Glauber dynamics of a lattice gas on the martini lattice

Every site of the martini lattice, a honeycomb with every second site replaced by a triangle (each triangle site has 2 triangle bonds and 1 linking bond; each lone site has 3 linking bonds) has a particle (●) or none (○). A configuration's weight has a factor 1/3 per triangle bond with both ends occupied, 0 per linking bond with both ends occupied, 1/3 per particle on triangle sites and 3 per particle on lone sites. At rate 1 each site is redrawn given the rest. Bound the generator's least nonzero decay rate Δ, for all large periodic systems whose sides are multiples of 6 cells.

All bounds and ranges are rounded outwards (lower limits down, upper ones up). The percentage width comes from the printed bounds.

Dobrushin's bound. A one-site difference between two coupled copies heals at rate 1. It spreads to a neighbour no faster than its influence, the total variation by which it changes that neighbour's law. So Δ ≥ 1 − Σ influence. Throughout, outside neighbours are treated as independent, even if shared or adjacent, which only adds cases. A site's law, as one neighbour (the partner) changes, with one row for each value of its odds:
other neighbours | odds ●:○ without the partner | P(●) if the partner is ●, ○ | influence
triangle site, triangle bond:
triangle ●, linking ● | 0:1 | 0, 0 | 0
triangle ●, linking ○ | 1:9 | 1/28, 1/10 | 9/140
triangle ○, linking ○ | 1:3 | 1/10, 1/4 | 3/20
triangle site, linking bond:
triangle ●● | 1:27 | 0, 1/28 | 1/28
triangle ●○ | 1:9 | 0, 1/10 | 1/10
triangle ○○ | 1:3 | 0, 1/4 | 1/4
lone site, linking bond:
linking ●● | 0:1 | 0, 0 | 0
linking ○○ | 3:1 | 0, 3/4 | 3/4
Here weighting triangle and lone sites 11:9 multiplies each term by the neighbour's weight over the site's, and 1 − max(2·0.15 + (9/11)·3/4, (11/3)·1/4) gives Δ ≥ 1/12.

Pairs. Minus the generator is a sum H of projectors hₓ = 1 − (conditional average over site x), which commute unless adjacent, so H² ≥ H + Σ{h,h′} over bonds. Also {h,h′} ≥ −c(th + h′/t) for any t > 0, with c the two sites' maximal correlation given the rest. The largest distinct values:
bond | their odds without each other | joint weights | c²
triangle | 1:9, 1:9 | [[1,27], [27,243]] | 486²/(28·270·28·270) = 0.00413
triangle | 1:9, 1:3 | [[1,9], [27,81]] | 162²/(10·108·28·90) = 27/2800
triangle | 1:3, 1:3 | [[1,9], [9,27]] | 54²/(10·36·10·36) = 9/400
linking | 1:27, 3:1 | [[0,1], [81,27]] | 81²/(1·108·81·28) = 3/112
linking | 1:9, 3:1 | [[0,1], [27,9]] | 27²/(1·36·27·10) = 3/40
linking | 1:3, 3:1 | [[0,1], [9,3]] | 9²/(1·12·9·4) = 3/16
So c ≤ 0.15 on triangle bonds and 0.4331 on linking bonds. Then weighting triangle and lone sites 7:10 multiplies each term by the neighbour's weight over the site's, and 1 − max(2·0.15 + (10/7)·0.4331, (21/10)·0.4331) gives Δ ≥ 0.0812.

The coefficient of h may depend on the other sites, which h leaves alone. An exact check shows {h,h′} + ah + a′h′ ≥ 0 with these a, listed by the site's odds without its partner, for partner ●, ○ (a dash where h vanishes):
triangle site, triangle bond: 1:9 → 0.381, 0.052; 1:3 → 0.54, 0.099
triangle site, linking bond: 1:27 → –, 0.095; 1:9 → –, 0.264; 1:3 → –, 0.659
lone site, linking bond: 3:1 → –, 0.285
Over its bonds, a site's a add up to 2·0.381 + 0.095 = 0.857 amid triangle ●●, linking ○ (triangle); 0.052 + 0.54 + 0.264 = 0.856 amid triangle ●○, linking ○ (triangle); 2·0.099 + 0.659 = 0.857 amid triangle ○○, linking ○ (triangle); 3·0.285 = 0.855 amid linking ○○○ (lone). The largest possible sum is 0.857, so Δ ≥ 0.143.

Clusters. A semidefinite program shares the products in H² among the bonds and the connected sets of k sites, so that each set's Σb{h,h′} + Σah is ≥ 0 for every boundary. Then Δ ≥ 1 − Σa, summed over the sets that contain a site.
k | shapes | boundary cases | Δ ≥ (each a constant) | Δ ≥ (each a depends on the neighbours) | unknowns in the latter | seconds
2 | 2 | 11 | 0.0851 | 0.145 | 8 | 0.01
3 | 3 | 38 | 0.246 | 0.271 | 30 | 0.05
4 | 4 | 73 | 0.314 | 0.328 | 53 | 0.1
5 | 5 | 161 | 0.329 | 0.337 | 97 | 1
Without the positive products of non-neighbours, k = 5 gives 0.226.

Upper bound. Δ ≤ ⟨H²⟩/⟨H⟩ for any test function. Take Σεₓuₓ, with u = 1, 0 on ●, ○ and ε having phases in multiples of π/3 whose differences have mean cosine −1/2 on triangle bonds and −1 on linking bonds (averaging over the pattern's symmetric images gives every such bond that mean). With dₓ = hₓuₓ, the ratio is 1 + 2Σ_bonds Re(ε*ε′)⟨dd′⟩/Σ_sites |ε|²⟨d²⟩. Each average lies between its extremes over all boundary conditions of a surrounding patch:
patch | ⟨d²⟩ triangle | ⟨d²⟩ lone | ⟨dd′⟩ triangle | ⟨dd′⟩ linking | Δ ≤
6 sites (0.01 s) | 0.045 to 0.182 | 0.139 to 0.174 | 0.0018 to 0.025 | 0.0268 to 0.0423 | 0.770
10 sites (0.02 s) | 0.0497 to 0.0762 | 0.139 to 0.153 | 0.00203 to 0.00444 | 0.0268 to 0.0367 | 0.563
14 sites (0.04 s) | 0.0626 to 0.0762 | 0.142 to 0.153 | 0.00256 to 0.00444 | 0.0288 to 0.0342 | 0.528
20 sites (1 s) | 0.0677 to 0.0753 | 0.144 to 0.152 | 0.00364 to 0.00443 | 0.0317 to 0.0341 | 0.468
Per cell, the last is 1 + (−3·0.00364 − 6·0.0317)/(3·0.0753 + 0.152). So 0.337 ≤ Δ ≤ 0.468, a width of 28% of the upper bound.